A lower bound from overlapping impurity models for 1,6-diphenylhexatriene in the Hubbard model

The molecule is C₁₈H₁₆, with the SMILES C(=CC=Cc1ccccc1)C=Cc1ccccc1. Its 18 carbons, numbered in that order, have one π orbital each, and the 19 bonds are 1–2–…–10, 11–12–…–18, 1–11, 5–10 and 13–18. The Hamiltonian is H = −t Σ hᵢⱼ + U Σ nᵢ↑nᵢ↓, where hᵢⱼ = Σσ (c†ᵢσ cⱼσ + h.c.) hops along a bond. Here t = 1 and U = 1, so energies are in units of t.

We bound E₀, the lowest energy of this finite lattice model with 18 π electrons, by writing H as small impurity models plus free electrons.

Bounds are rounded outwards (lower ones down, upper ones up, after a tiny safety margin that can shift even round values). Gaps and their percentages come from the printed numbers.

The Hückel levels are ±2.170, ±2.144, ±1.784, ±1.481, ±1.218, ±1 (twice), ±0.858 and ±0.311, so 18 free electrons close a shell below a gap of 0.622. The best determinant found gives −19.434 and a matrix-product state of bond dimension 320 gives E₀ ≤ −19.744. The difference, 0.310, serves as the correlation energy.

Let P be the spin-summed density matrix of free electrons at a temperature τ. For τ = 0.3, the best of seven tried for single atoms, the chemical potential is 0.00 and the occupations, each rounded from its full value, are over 1.99 (×2), 1.99 (×2), 1.97, 1.93 (×2), 1.89, 1.48, 0.52, 0.11, 0.07 (×2), 0.03, 0.01 (×2) and under 0.01 (×2). In P, atom i is tied to just one other orbital, its bath fᵢ ∝ Σ Pᵢⱼcⱼ over j ≠ i. Since n↑n↓ = 0.5(n − 1)² + 0.5(n − 1), we take from H, for each atom, the two-orbital piece 0.5(nᵢ − 1)² − vΣσ(c†ᵢσfᵢσ + h.c.), with fᵢ normalized. What remains has no interaction, and the lowest energies of all the parts add up to a lower bound, although the fᵢ overlap. A piece's lowest energy is 0.25 − √(0.0625 + 4v²). Below, fᵢ is row i of 100P, rounded and without its smallest entries, for the first of the equivalent atoms; v is tuned; and the slack is the piece's mean in the symmetry-averaged trial state less its bound.

atoms | fᵢ ∝ | v | energy ≥ | slack
1, 2 | 62c₂ + 59c₁₁ − 17c₄ − 11c₁₃ + 5c₆ + 5c₁₀ − 3c₈ + 3c₁₅ + 3c₁₇ | 0.3 | −0.4001 | 0.041
3, 11 | 65c₄ + 59c₂ − 14c₁₁ − 13c₆ − 13c₁₀ + 9c₈ + 4c₁₃ | 0.38 | −0.5501 | 0.028
4, 12 | 65c₃ + 50c₅ − 17c₁ − 7c₇ − 7c₉ + 7c₁₂ | 0.24 | −0.2913 | 0.052
5, 13 | 56c₆ + 56c₁₀ + 50c₄ − 23c₈ − 11c₂ + 4c₁₁ | 0.53 | −0.8391 | 0.019
6, 10, 14, 18 | 66c₇ + 56c₅ − 27c₉ − 13c₃ + 5c₁ | 0.34 | −0.4745 | 0.030
7, 9, 15, 17 | 66c₆ + 63c₈ − 27c₁₀ − 7c₄ + 3c₂ | 0.67 | −1.1132 | 0.009
8, 16 | 63c₇ + 63c₉ − 23c₅ + 9c₃ − 3c₁ | 0.3 | −0.4001 | 0.034

The 18 pieces add up to at least −11.3122. H's one-body matrix less theirs has eigenvalues e = ±1.2804, ±1.2205, ±0.9696, ±0.6186, ±0.3371, ±0.0900, ±0.0025 (twice) and ±0.0021, and the remainder is Σ e(n − 1) over those orbitals. With 18 electrons Σ e(n − 1) is at least −9.047, so E₀ ≥ −9.047 − 11.3122 = −20.3592. The 18 pieces' slacks add up to 0.504, which is 82% of the 0.6152 between this and the upper bound. The pieces take so much hopping that the gap at the Fermi level shrinks from 0.622 to almost nothing in the remainder.

With P unrounded, τ sets how far the baths reach. A piece can also be a bond with its baths (orthogonalized to it and each other), any one-body terms and tuned shares of U. Each bound is found and verified in about 0.1 s for atoms and 0.6 s for bonds, and gaps are shares of the correlation energy.

τ | neighbours' share of Σ Pᵢⱼ², i ≠ j | E₀ ≥ from 18 atoms | gap | E₀ ≥ from 19 bonds | gap
0.1 | 86% | −20.618 | 282% | −19.923 | 58%
0.2 | 89% | −20.426 | 220% | −19.980 | 76%
0.3 | 92% | −20.356 | 197% | −19.999 | 82%
0.5 | 96% | −20.477 | 236% | −20.009 | 85%
0.7 | 98% | −20.688 | 305% | −20.051 | 99%
1 | 99% | −20.894 | 371% | −20.113 | 119%
2 | 99.9% | −21.115 | 442% | −20.185 | 142%

At τ = 0.1, the 22 connected triples with their baths (up to six orbitals, 27 s) give E₀ ≥ −19.783, a gap of 13%. Without baths, the bounds and gaps are −23.935 (1352%) for atoms, −22.750 (970%) for bonds, −21.238 (482%) for triples and −20.220 (154%) for connected sets of four. At best, −19.783 ≤ E₀ ≤ −19.744. At other U, the best of those temperatures give:

U | best determinant | E₀ ≤ | τ | E₀ ≥ from atoms | gap | τ | E₀ ≥ from bonds | gap
0.5 | −21.684 | −21.761 | 0.2 | −21.981 | 286% | 0.1 | −21.811 | 65%
2 | −14.962 | −16.189 | 0.5 | −17.639 | 118% | 0.7 | −16.693 | 41%
4 | −8.871 | −11.034 | 1 | −13.572 | 117% | 1 | −11.787 | 35%
8 | −4.665 | −6.217 | 2 | −8.664 | 158% | 2 | −6.871 | 42%